Temple's bound for H₇⁶⁺ as a piece of the simple cubic lattice

Nuclei 1–7, each of charge 1, are fixed at (0,0,1), (0,1,1), (1,1,0), (1,1,1), (1,2,1), (2,0,1) and (2,1,1), in units of 2.5. An electron in ℝ³, at distances r₁, …, r₇ from them, has H = −½Δ − 1/r₁ − … − 1/r₇ in atomic units. We enclose its ground energy E from a trial function's mean ⟨H⟩ and variance σ².

Bounds are rounded outwards (lower ones down, upper ones up), and gaps come from the printed numbers. Each basis's ⟨H⟩ and Eckart's numerator are rounded up, and ρ and Eckart's denominator down.

The point group Cs makes the sites within {1,6} and {2,7} equivalent. The distances, which the sums use unrounded, are
site | to 1 | to 2 | to 3 | to 4 | to 5 | to 6 | to 7 | others' charge/distance, summed | ⟨H⟩ in its 1s orbital
1 | 0 | 2.5 | 4.33 | 3.54 | 5.59 | 5 | 5.59 | 1.47 | −1.96
2 | 2.5 | 0 | 3.54 | 2.5 | 3.54 | 5.59 | 5 | 1.74 | −2.22
3 | 4.33 | 3.54 | 0 | 2.5 | 3.54 | 4.33 | 3.54 | 1.71 | −2.20
4 | 3.54 | 2.5 | 2.5 | 0 | 2.5 | 3.54 | 2.5 | 2.17 | −2.63
5 | 5.59 | 3.54 | 3.54 | 2.5 | 0 | 5.59 | 3.54 | 1.61 | −2.09

The ground state has no node, so the group leaves it unchanged, and all trial functions below are invariant too. If ρ is at most the next level of that symmetry, then ⟨(H−E)(H−ρ)⟩ ≥ 0, so E ≥ ⟨H⟩ − σ²/(ρ − ⟨H⟩) once ⟨H⟩ < ρ. Birman–Schwinger with N Sturmian shells on each of the 7 sites and a bounded tail certifies these floors under the first three such levels:
N | lowest | second | third | time
2 | −4.53 | −4.51 | −4.50 | 20 ms
4 | −2.87 | −2.59 | −2.53 | 40 ms
6 | −2.73 | −2.24 | −2.21 | 0.1 s
8 | −2.71 | −2.19 | −2.17 | 0.6 s
10 | −2.701 | −2.173 | −2.151 | 2.7 s
So take ρ = −2.18.

As a first trial function u, add up
e^(−rᵢ²) for i = 1,6;
2e^(−rᵢ²) for i = 2,7;
2e^(−r₃²);
4e^(−0.12r₄²) + 10e^(−r₄²);
−e^(−0.12r₅²) + 2e^(−r₅²).
With T = −½Δ and V = T − H, normalized u has ⟨T⟩ = 0.451, ⟨V⟩ = 3.046, ‖Tu‖² = 0.751, 2⟨Tu,Vu⟩ = 3.807 and ⟨V²⟩ = 10.249. So ⟨H⟩ is in [−2.596, −2.595] and σ² = ‖Hu‖² − ⟨H⟩² ≈ 0.751 − 3.807 + 10.249 − 6.736, from unrounded integrals, is at most 0.458, which gives E ≥ −2.596 − 0.458/0.415 ≥ −3.70.

Now give each site Gaussians with exponents 0.025×2.5ʲ, j = 0–31 for s, 1–10 for p, 1–6 for d and 2–4 for f, and keep their combinations of that symmetry; the interval integrals take 19 s. Temple uses the Ritz vector, and Lehmann's bound is Temple's maximized over the basis, which grows in j or in angular momentum, whichever gives the smaller σ². The split is the percentage of σ² within 0.12 of a site, from 0.12 to 1.2, and beyond 1.2 (uncertified).
basis | size | ⟨H⟩ | σ² ≤ | split | Temple | Lehmann | its gap/(−E)
s, j≤3 | 20 | −2.629 | 0.373 | 38/52/10 | −3.46 | −3.36 | 27%
s, j≤6 | 35 | −2.677 | 0.249 | 79/16/5 | −3.18 | −3.09 | 15%
s, j≤10 | 55 | −2.679 | 0.0718 | 63/18/19 | −2.83 | −2.81 | 4.9%
s, j≤15 | 80 | −2.6796 | 0.0318 | 16/41/43 | −2.744 | −2.733 | 2.0%
sp, j≤15 | 200 | −2.6946 | 0.00588 | 75/13/12 | −2.707 | −2.706 | 0.42%
sp, j≤20 | 225 | −2.69462 | 0.00195 | 26/38/36 | −2.6985 | −2.6980 | 0.13%
spd, j≤20 | 339 | −2.69492 | 0.000607 | 75/13/12 | −2.6961 | −2.6961 | 0.044%
spd, j≤25 | 364 | −2.694928 | 0.000202 | 26/40/34 | −2.69533 | −2.69527 | 0.013%
spdf, j≤25 | 442 | −2.694946 | 7.30×10⁻⁵ | 66/19/15 | −2.69509 | −2.69508 | 0.0050%
spdf, j≤31 | 472 | −2.6949466 | 2.99×10⁻⁵ | 17/46/37 | −2.695005 | −2.694991 | 0.0016%
In the last row Temple's bound is 2.99×10⁻⁵/0.515 ≈ 5.8×10⁻⁵ under ⟨H⟩, and beats the Sturmian floor −2.701.

Raising the top exponent from 6.1 to 238 divides σ² by 3.5 and lifts Temple's bound by 0.35, while the unrounded ⟨H⟩ moves by 0.002. A missing cusp costs variance in proportion to (charge × ψ)² at the site. The best ψ has |ψ| = 0.038 at {1,6}, |ψ| = 0.14 at {2,7}, |ψ| = 0.16 at {3}, |ψ| = 0.55 at {4} and |ψ| = 0.11 at {5}, which, counting every site, predicts shares of 1%, 10%, 7%, 79% and 3%; within 0.12 of the sites, the row s, j≤6 has 1%, 11%, 5%, 80% and 3%.

Leaving out some of the 472 functions moves the two unrounded bounds as follows:
left out | ⟨H⟩ rises by | Lehmann falls by
j>10 | 6.7×10⁻⁶ | 0.075
exponents up to 0.0625 | 2.7×10⁻⁷ | 3.4×10⁻⁶
p | 0.0011 | 0.0092
d | 0.00017 | 0.0014
f | 1.8×10⁻⁵ | 0.00019
those on {1,6} | 0.00049 | 0.00064
those on {2,7} | 0.0060 | 0.0073
those on {3} | 0.0032 | 0.0033
those on {4} | 0.038 | 0.13
those on {5} | 0.0017 | 0.0023

The second level's floor from N = 2, −4.51, is under E itself and can't serve as ρ. With ρ = −2.59 from N = 4, Temple's last gap would be 0.00028 in place of 5.8×10⁻⁵. Ignoring symmetry, ρ couldn't exceed the first excited level, about −2.296 (uncertified), which would widen the gap at least 1.2-fold. Lehmann's method with two levels under ρ = −2.16 gives E ≥ −2.694991, no gain. Its floor for the second level of this symmetry is no better than the Sturmian one, which, with the second Ritz value, puts that level in [−2.173, −2.161], which is [0.521, 0.534] above E. By Eckart's inequality, at most (⟨H⟩ − E)/(ρ − E) ≤ 4.5×10⁻⁵/0.514 ≤ 8.8×10⁻⁵ of the last Ritz vector's squared norm lies outside the true state. Altogether −2.694991 ≤ E ≤ −2.6949466.